Ranking 4 shapes of H₆⁵⁺

Shape I: Sites 1–6 are fixed at (0,1,1), (1,0,1), (1,1,0), (1,1,2), (1,2,1) and (2,1,1), in units of 1.8/√2.
Shape II: Sites 1–6 are fixed at (0,0,1), (1,0,0), (2,0,1), (2,1,0), (3,1,1) and (4,1,0), in units of 1.8/√2.
Shape III: Sites 1–6 are fixed at (0,0,1), (0,1,0), (0,1,2), (0,2,1), (1,1,1) and (2,2,1), in units of 1.8/√2.
Shape IV: Sites 1–6 are fixed at (0,1,1), (1,1,0), (1,3,0), (2,0,0), (2,2,0) and (3,2,1), in units of 1.8/√2.
Each site holds a proton. An electron in ℝ³ has H = −½Δ − Σ Zᵢ/rᵢ in atomic units, Zᵢ being the 6 charges and rᵢ its distances to them. How do I, II, III and IV rank by the ground energy E, and by E + U with the nuclear repulsion U?

Bounds are rounded outwards (lower ones down, upper ones up). Differences and the percentage come from the printed bounds.

First, each one's point group, its repulsion, and the upper bound from an atomic orbital exp(−Zᵢrᵢ) on the best site:
I (Oh): U = 12/1.8 + 3/√6.48 is in [7.8451, 7.8452]. Site 1 feels the potential 4/1.8 + 1/2.55 ≈ 2.61, and gives E ≤ −2.93.
II (Ci): U = 7/1.8 + 2/√6.48 + 3/√9.72 + 2/√16.2 + 1/5.4 is in [6.3189, 6.3190]. Site 3 feels the potential 3/1.8 + 1/2.55 + 1/3.12 ≈ 2.38, and gives E ≤ −2.74.
III (Cs): U = 9/1.8 + 3/√6.48 + 2/√9.72 + 1/3.6 is in [7.0977, 7.0978]. Site 5 feels the potential 5/1.8 ≈ 2.78, and gives E ≤ −3.06.
IV (C₂): U = 5/1.8 + 2/√6.48 + 6/√9.72 + 2/√16.2 is in [5.9848, 5.9849]. Site 2 feels the potential 3/1.8 + 1/2.55 + 1/3.12 ≈ 2.38, and gives E ≤ −2.74.

By Lieb's monotonicity theorem, E can't fall if none of the 15 distances shrinks.
E(I) ≤ E(II): sending I's sites 1–6 to II's 1, 2, 3, 6, 5, 4 stretches R₁₃ from 1.8 to 2.55, R₁₄ from 1.8 to 5.4, R₁₅ from 1.8 to 4.02, R₁₆ from 2.55 to 3.12, R₂₄ from 1.8 to 4.02, R₂₅ from 2.55 to 3.12 and 2 more.
E(I) ≤ E(IV): sending I's sites 1–6 to IV's 1, 2, 3, 4, 6, 5 stretches R₁₃ from 1.8 to 3.12, R₁₄ from 1.8 to 3.12, R₁₅ from 1.8 to 4.02, R₁₆ from 2.55 to 3.12, R₂₃ from 1.8 to 2.55, R₂₅ from 2.55 to 3.12 and 4 more.
E(III) ≤ E(IV): going from one to the other stretches R₁₃ from 1.8 to 3.12, R₁₄ from 2.55 to 3.12, R₁₅ from 1.8 to 3.12, R₁₆ from 3.6 to 4.02, R₃₄ from 1.8 to 4.02, R₄₅ from 1.8 to 2.55 and 1 more.

Write E = −k²/2. Relative to −½Δ + k²/2, each k/rᵢ has the eigenvalue 1/n on the nth shell of Sturmians (hydrogen orbitals with exponent k) about its site. Raising these to 1/(N+1) past shell N can only strengthen the attraction, and dropping them only weaken it, so finite matrices enclose E (Birman–Schwinger). The table has these enclosures, and how many of the 6 pairs they order.
N | I | II | III | IV | by E | by E+U | time
2 | [−4.07, −2.55] | [−3.88, −2.02] | [−3.98, −2.31] | [−3.80, −1.86] | 0 | 0 | 40 ms
4 | [−3.711, −3.637] | [−3.21, −2.86] | [−3.49, −3.32] | [−3.07, −2.80] | 5 | 5 | 60 ms
6 | [−3.692, −3.669] | [−3.150, −3.096] | [−3.463, −3.436] | [−3.027, −2.986] | 6 | 6 | 0.1 s
8 | [−3.687, −3.676] | [−3.141, −3.122] | [−3.457, −3.444] | [−3.019, −3.001] | 6 | 6 | 0.5 s
10 | [−3.6852, −3.6799] | [−3.1378, −3.1282] | [−3.4548, −3.4482] | [−3.0155, −3.0065] | 6 | 6 | 1.9 s

With the best bounds above, the differences in E are III − I in [0.225, 0.237], II − III in [0.310, 0.327] and IV − II in [0.112, 0.132]. So I < III < II < IV. The widest enclosure is 1.4% of the least difference between I and IV, 0.6644. The single orbitals wrongly put III below I. The differences in E + U are II − IV in [0.202, 0.222], III − II in [0.452, 0.469] and I − III in [0.510, 0.523]. So IV < II < III < I.